Building Bazley's bound for ¹Σ⁺, ³Σ⁺ and ³Π in two electrons on charges 1/2, 3/2, 1/2 and 1/2 (line, R = 2.5 bohr)

Two electrons move in the continuum around fixed point charges: X(1), X(2), X(3) and X(4) lie on a line in that order, with spacing R, where R = 2.5. In atomic units Ĥ = h₁ + h₂ + 1/r₁₂, with h = −∇²/2 − (1/2)/r_X(1) − (3/2)/r_X(2) − (1/2)/r_X(3) − (1/2)/r_X(4). Energies omit the Coulomb energy among the centres, (1/4)/2.5 + 2·(3/4)/2.5 + (1/4)/5 + (3/4)/5 + (1/4)/7.5 ≈ 0.933. The point group is C∞v, of whose rotations about the z axis only multiples of 45° are used to sort the states. In each of the sectors ¹Σ⁺ (totally symmetric), ³Σ⁺ and ³Π (transforming like x), the levels are E₀ ≤ E₁ ≤ …, with each multiplet counted once. Which configurations carry the lower bound on E₀?

Bounds are rounded outwards (lower ones down, upper ones up). Gaps and percentages come from the printed numbers.

The states of h below −0.209 are counted by the eigenvalues above 1 of its Birman–Schwinger kernel. Expanding that in 1540 Sturmians, with a bound on the rest, shows that eigenvalue number 31 is at most 0.982, so there are only 30: 10×σ + 6×π + 3×δ + φ. Gaussian orbitals |i⟩ approximate those, and 5×σ + 3×π + δ more, marked °, allow for correlation. Bounds on their residuals prove h ≥ Σ eᵢ|i⟩⟨i| − 0.209(1 − P), where P projects on all 43. These are the main ones used below, with their radius about the centre of charge, their mean inverse distance from each kind of centre (which shows where they sit) and their e:

orbital | √⟨r²⟩ | ⟨1/r_X(1)⟩ | ⟨1/r_X(2)⟩ | ⟨1/r_X(3)⟩ | ⟨1/r_X(4)⟩ | e
1σ | 1.41 | 0.40 | 1.50 | 0.41 | 0.20 | −1.6277
2σ | 2.68 | 0.30 | 0.43 | 0.69 | 0.36 | −0.8750
3σ | 3.65 | 0.60 | 0.47 | 0.28 | 0.22 | −0.7269
1π | 2.96 | 0.30 | 0.45 | 0.33 | 0.20 | −0.6736
4σ | 4.2 | 0.19 | 0.34 | 0.34 | 0.50 | −0.5503
5σ | 4.7 | 0.28 | 0.27 | 0.36 | 0.24 | −0.4658
2π | 4.4 | 0.24 | 0.27 | 0.29 | 0.25 | −0.4515
1δ | 4.9 | 0.20 | 0.25 | 0.23 | 0.17 | −0.3895
3π | 6.1 | 0.20 | 0.24 | 0.20 | 0.15 | −0.3626
6σ | 6.7 | 0.28 | 0.25 | 0.16 | 0.13 | −0.3581
4π | 6.3 | 0.19 | 0.19 | 0.19 | 0.20 | −0.2943
8σ | 7.6 | 0.14 | 0.19 | 0.20 | 0.21 | −0.2897
12σ° | 3.8 | 0.43 | 0.64 | 0.61 | 0.36 | −0.1364
14σ° | 5.1 | 0.29 | 0.59 | 0.39 | 0.27 | −0.0225
9π° | 4.5 | 0.31 | 0.73 | 0.32 | 0.18 | −0.0117
15σ° | 3.6 | 0.40 | 1.38 | 0.45 | 0.22 | 0.0234

Without repulsion a configuration has its bare energy, the sum of its e. A state with an electron outside P is only known to lie above −1.6277 − 0.209 = −1.8367, a ceiling on every bound from these orbitals. Bazley's projection restores part of the repulsion: by Cauchy–Schwarz, 1/r₁₂ is at least the operator that is (Q r₁₂ Q)⁻¹ on a set Q of configurations and 0 elsewhere, so that replacement lowers every level. A bound is set either by an eigenvalue of the matrix inside Q or by something left outside. Q starts from the lowest configuration. Each later step adds the lowest one outside if that holds the bound down, and otherwise the one that gains most at that step. The first few give a certificate: with their bare energies D on a diagonal and a rounded matrix M ≥ Q r₁₂ Q, completing squares in D + M⁻¹ − x leaves as many negative ones as there are eigenvalues below x. That is done with the exact M⁻¹ and shown rounded, without terms under 0.0005, and rounding M and x can leave it a little below the table's row for the same configurations. The conclusions use each table's last row, and not these short certificates.

¹Σ⁺ has 15·16/2 (σ⊗σ) + 9·10/2 (π⊗π) + 4·5/2 (δ⊗δ) + 1·2/2 (φ⊗φ) = 176 configurations. From above, 256 correlated Gaussians give −2.4695, which leaves 0.7859 to recover from bare (1σ)².

added to Q | its bare energy | bound set by | E₀ ≥ | recovered
(1σ)² | −1.6277 − 1.6277 = −3.2554 | Q's matrix | −2.5710 | 87.1%
1σ 3σ | −1.6277 − 0.7269 = −2.3546 | Q's matrix | −2.5610 | 88.4%
1σ 15σ° | −1.6277 + 0.0234 = −1.6043 | Q's matrix | −2.5551 | 89.1%
1σ 4σ | −1.6277 − 0.5503 = −2.1780 | Q's matrix | −2.5502 | 89.7%
1σ 12σ° | −1.6277 − 0.1364 = −1.7641 | Q's matrix | −2.5472 | 90.1%
1σ 8σ | −1.6277 − 0.2897 = −1.9174 | Q's matrix | −2.5444 | 90.5%
1σ 6σ | −1.6277 − 0.3581 = −1.9858 | Q's matrix | −2.5419 | 90.8%
all 176 |  | Q's matrix | −2.5066 | 95.3%

For the first three, with x = −2.556:

rows of M | rows of M⁻¹, to four decimals | diagonal of D + M⁻¹ − x
1.462  −0.412  −0.201 | 0.7212  0.1004  0.0646 | 0.0218
−0.412  3.193  −0.361 | 0.1004  0.3318  0.0499 | 0.5332
−0.201  −0.361  2.803 | 0.0646  0.0499  0.3678 | 1.3195

The quadratic form is about 1.320(v₃ + 0.049v₁ + 0.038v₂)² + 0.531(v₂ + 0.184v₁)² + 0.0006v₁². Outside Q nothing is below 1σ 2σ at −2.5027, so E₀ ≥ −2.556, against the table's −2.5551.

³Σ⁺ has 15·14/2 (σ⊗σ) + 9·8/2 (π⊗π) + 4·3/2 (δ⊗δ) = 147 configurations. From above, 256 correlated Gaussians give −2.1714, which leaves 0.3313 to recover from bare 1σ 2σ.

added to Q | its bare energy | bound set by | E₀ ≥ | recovered
1σ 2σ | −1.6277 − 0.8750 = −2.5027 | 1σ 3σ | −2.3546 | 44.7%
1σ 3σ | −1.6277 − 0.7269 = −2.3546 | Q's matrix | −2.1889 | 94.7%
2σ 3σ | −0.8750 − 0.7269 = −1.6019 | Q's matrix | −2.1853 | 95.8%
1σ 5σ | −1.6277 − 0.4658 = −2.0935 | Q's matrix | −2.1836 | 96.3%
2σ 14σ° | −0.8750 − 0.0225 = −0.8975 | Q's matrix | −2.1829 | 96.5%
2σ 6σ | −0.8750 − 0.3581 = −1.2331 | Q's matrix | −2.1823 | 96.7%
1σ 15σ° | −1.6277 + 0.0234 = −1.6043 | Q's matrix | −2.1818 | 96.9%
all 147 |  | Q's matrix | −2.1748 | 99.0%

For the first three, with x = −2.187:

rows of M | rows of M⁻¹, to four decimals | diagonal of D + M⁻¹ − x
3.16  −0.29  −0.52 | 0.3247  0.0298  0.0335 | 0.0090
−0.29  3.32  −0.14 | 0.0298  0.3043  0.0112 | 0.1367
−0.52  −0.14  5.17 | 0.0335  0.0112  0.1971 | 0.7822

The quadratic form is about 0.782(v₃ + 0.043v₁ + 0.014v₂)² + 0.137(v₂ + 0.215v₁)² + 0.0013v₁². Outside Q nothing is below 1σ 4σ at −2.1780, so E₀ ≥ −2.187, against the table's −2.1853.

³Π has 15·9 (σ⊗π) + 9·4 (π⊗δ) + 4·1 (δ⊗φ) = 175 configurations. From above, 256 correlated Gaussians give −1.9574, which leaves 0.3439 to recover from bare 1σ 1π.

added to Q | its bare energy | bound set by | E₀ ≥ | recovered
1σ 1π | −1.6277 − 0.6736 = −2.3013 | 1σ 2π | −2.0792 | 64.6%
1σ 2π | −1.6277 − 0.4515 = −2.0792 | 1σ 3π | −1.9903 | 90.4%
1σ 3π | −1.6277 − 0.3626 = −1.9903 | Q's matrix | −1.9726 | 95.6%
3σ 1π | −0.7269 − 0.6736 = −1.4005 | Q's matrix | −1.9710 | 96.0%
1σ 9π° | −1.6277 − 0.0117 = −1.6394 | Q's matrix | −1.9700 | 96.3%
1π 4σ | −0.6736 − 0.5503 = −1.2239 | Q's matrix | −1.9694 | 96.5%
1π 1δ | −0.6736 − 0.3895 = −1.0631 | Q's matrix | −1.9688 | 96.7%
all 175 |  | Q's matrix | −1.9605 | 99.1%

For the first four, with x = −1.973:

rows of M | rows of M⁻¹, to four decimals | diagonal of D + M⁻¹ − x
3.02  −0.29  −0.80  −0.32 | 0.3482  0.0188  0.0476  0.0252 | 0.0199
−0.29  4.48  0.33  0.04 | 0.0188  0.2252  −0.0104  −0.0006 | 0.1190
−0.80  0.33  5.71  0.02 | 0.0476  −0.0104  0.1824  0.0028 | 0.1651
−0.32  0.04  0.02  4.36 | 0.0252  −0.0006  0.0028  0.2312 | 0.8037

The quadratic form is about 0.804(v₄ + 0.031v₁ − 0.001v₂ + 0.003v₃)² + 0.165(v₃ + 0.288v₁ − 0.063v₂)² + 0.118(v₂ + 0.184v₁)² + 0.0014v₁². Outside Q nothing is below 1σ 4π at −1.9220, so E₀ ≥ −1.973, against the table's −1.9710.

Taking out of the full Q every configuration with an orbital of one symmetry lowers the bounds by:

orbitals | ¹Σ⁺ | ³Σ⁺ | ³Π
σ | 0.7488 (to bare (1σ)²) | 0.3279 (to bare 1σ 2σ) | 0.3408 (to bare 1σ 1π)
π | 0.0166 | 0.0019 | 0.3408 (to bare 1σ 1π)
δ | 0.0004 | under 0.0001 | 0.0026
φ | under 0.0001 | unused | under 0.0001

The full bounds took 58 s. In the vector that attains each (uncertified), the slack comes from the projected repulsion and from replacing h by e. Those two parts reach from the unrounded bound up to that vector's own true energy, and so need not add up to the gap to the Gaussians' upper bound. That gap is also given relative to the ionization energy (the ion's ground energy, from a separate trial function, less this level's upper bound: −1.627 + 2.469 = 0.842 for ¹Σ⁺, −1.627 + 2.171 = 0.544 for ³Σ⁺, −1.627 + 1.957 = 0.330 for ³Π).

sector | leading weights | true − projected repulsion | ⟨h₁ + h₂⟩ − bare | gap
¹Σ⁺ | (1σ)² 0.903, 1σ 3σ 0.054, 1σ 2σ 0.018 | 0.6906 − 0.6503 = 0.0403 | 0.0073 | 0.0371 (4.4%)
³Σ⁺ | 1σ 2σ 0.876, 1σ 4σ 0.053, 1σ 3σ 0.046 | 0.2926 − 0.2909 = 0.0017 | 0.0025 | 0.0034 (0.63%)
³Π | 1σ 1π 0.836, 1σ 3π 0.113, 1σ 2π 0.041 | 0.2918 − 0.2899 = 0.0019 | 0.0020 | 0.0031 (0.94%)